Magnetization steps of spins 1/2 on a closed ladder of 5 rungs with crossed diagonals

All 10 sites have spin s = 1/2. H = Σ J Sᵢ·Sⱼ over 25 bonds:
J = 1 on the path 1–2–…–10, 1–5, 1–6, 1–7, 1–10, 2–6, 2–7, 2–8, 3–7, 3–8, 3–9, 4–8, 4–9, 4–10, 5–9, 5–10, 6–10
Bound the lowest energy E(S) of each total spin. With M the total Sᶻ, which M are provably the ground state's in H − hM?

Bounds on E(S) are rounded outwards (lower ones down, upper ones up), and the largest ε is rounded up. Gaps, steps and percentages come from the printed numbers.

The polarized state has E(5) = 25×0.25 = 6.25. A magnon Σ uᵢS⁻ᵢ lowers this by ε if εuᵢ = Σⱼ J sⱼ(uᵢ − uⱼ). Here Σⱼ J sⱼ is 2.5 on every site, which leads to ε(ε − 3)⁵(ε² − 5ε + 5)² = 0. The largest ε is the top root of ε² − 5ε + 5, just under 3.6181 (2-fold). Magnons are bosons whose hard cores and SᶻSᶻ repulsion (J > 0) only raise the energy, so E(5 − k) ≥ 6.25 − 3.6181k, and ε is the saturation field.

For S = 3, split H − 4M into solvable pieces, whose minima add up to a lower bound. S(A) sums the spins on the sites A, and a ⊗ b → c gives the sizes of two spins and of their sum. M′ is a piece's own M:
  −S₁·S₆ is least at 1/2 ⊗ 1/2 → 1: −0.25; likewise S₂·S₇, S₃·S₈, S₄·S₉ and S₅·S₁₀
  0.5 S(1,2,6,7)² − 2M′ is least at spin 1: 0.5×2 − 2×1 = −1; likewise S(1,5,6,10)², S(2,3,7,8)², S(3,4,8,9)² and S(4,5,9,10)²
Bonds in several pieces get their full J: 2×1 − 1 = 1 on 1–6 (and bonds equivalent by symmetry). The pieces' fields total 2×2 = 4 on every site. Subtract the squares' s(s+1) terms, 7.5. The sum is −5×0.25 − 5×1 − 7.5 = −13.75, so at M = S, E(S) ≥ −13.75 + 4S.

A moment bound minimizes ⟨H⟩ requiring only ⟨O†O⟩ ≥ 0 for spin polynomials O of a given degree (at degree 3, scalars and vectors on connected sites), and that S² acts as S(S+1) in the moments used. From degree 2 it also uses two facts about a sector's lowest state: ⟨[H, Sᵢ·Sⱼ×Sₖ]⟩ = 0, and ⟨[O, [H, O]]⟩ ≥ 0 for O = Σ c Sᵢ·Sⱼ. At S = 3 the sizes are 3 (<0.1 s), 18 (<0.1 s) and 46 (0.1 s) moments. Certified bounds on E(S), with the pieces retuned for each S:
S | multiplets | magnons ≥ | pieces ≥ | degree 1 ≥ | degree 2 ≥ | degree 3 ≥ | trial ≤
4 | 9 | 2.631 | 2.250 | −1.150 | 2.528 | 2.631 | 2.632
3 | 35 | −0.987 | −1.750 | −4.044 | −0.657 | −0.506 | −0.368
2 | 75 | −4.605 | −4.667 | −6.215 | −2.987 | −2.877 | −2.670
1 | 90 | −8.223 | −6.500 | −7.662 | −4.532 | −4.462 | −4.316
0 | 42 | −11.841 | −7.500 | −8.386 | −5.297 | −5.282 | −5.281

Relative to the spectrum's width, about 6.25 + 5.281 = 11.531, the worst gaps to the trial energies are 57% for magnons (at S = 0), 19% for pieces (at S = 0), 33% for degree 1 (at S = 4), 2.7% for degree 2 (at S = 2) and 1.8% for degree 3 (at S = 2).

M = S is lowest wherever its trial energy − hS is below the lower bound − hS′ of every other spin S′. That proves these steps below saturation:
  M = 0 between h = 0 and −4.462 + 5.281 = 0.819
  M = 1 between h = −4.316 + 5.282 = 0.966 and −2.877 + 4.316 = 1.439
  M = 2 between h = −2.67 + 4.462 = 1.792 and −0.506 + 2.67 = 2.164
  M = 3 between h = −0.368 + 2.877 = 2.509 and 2.631 + 0.368 = 2.999
  M = 4 between h = 2.632 + 0.506 = 3.138 and 6.25 − 2.632 = 3.618
The widest of these, at M = 0, spans 23% of the saturation field.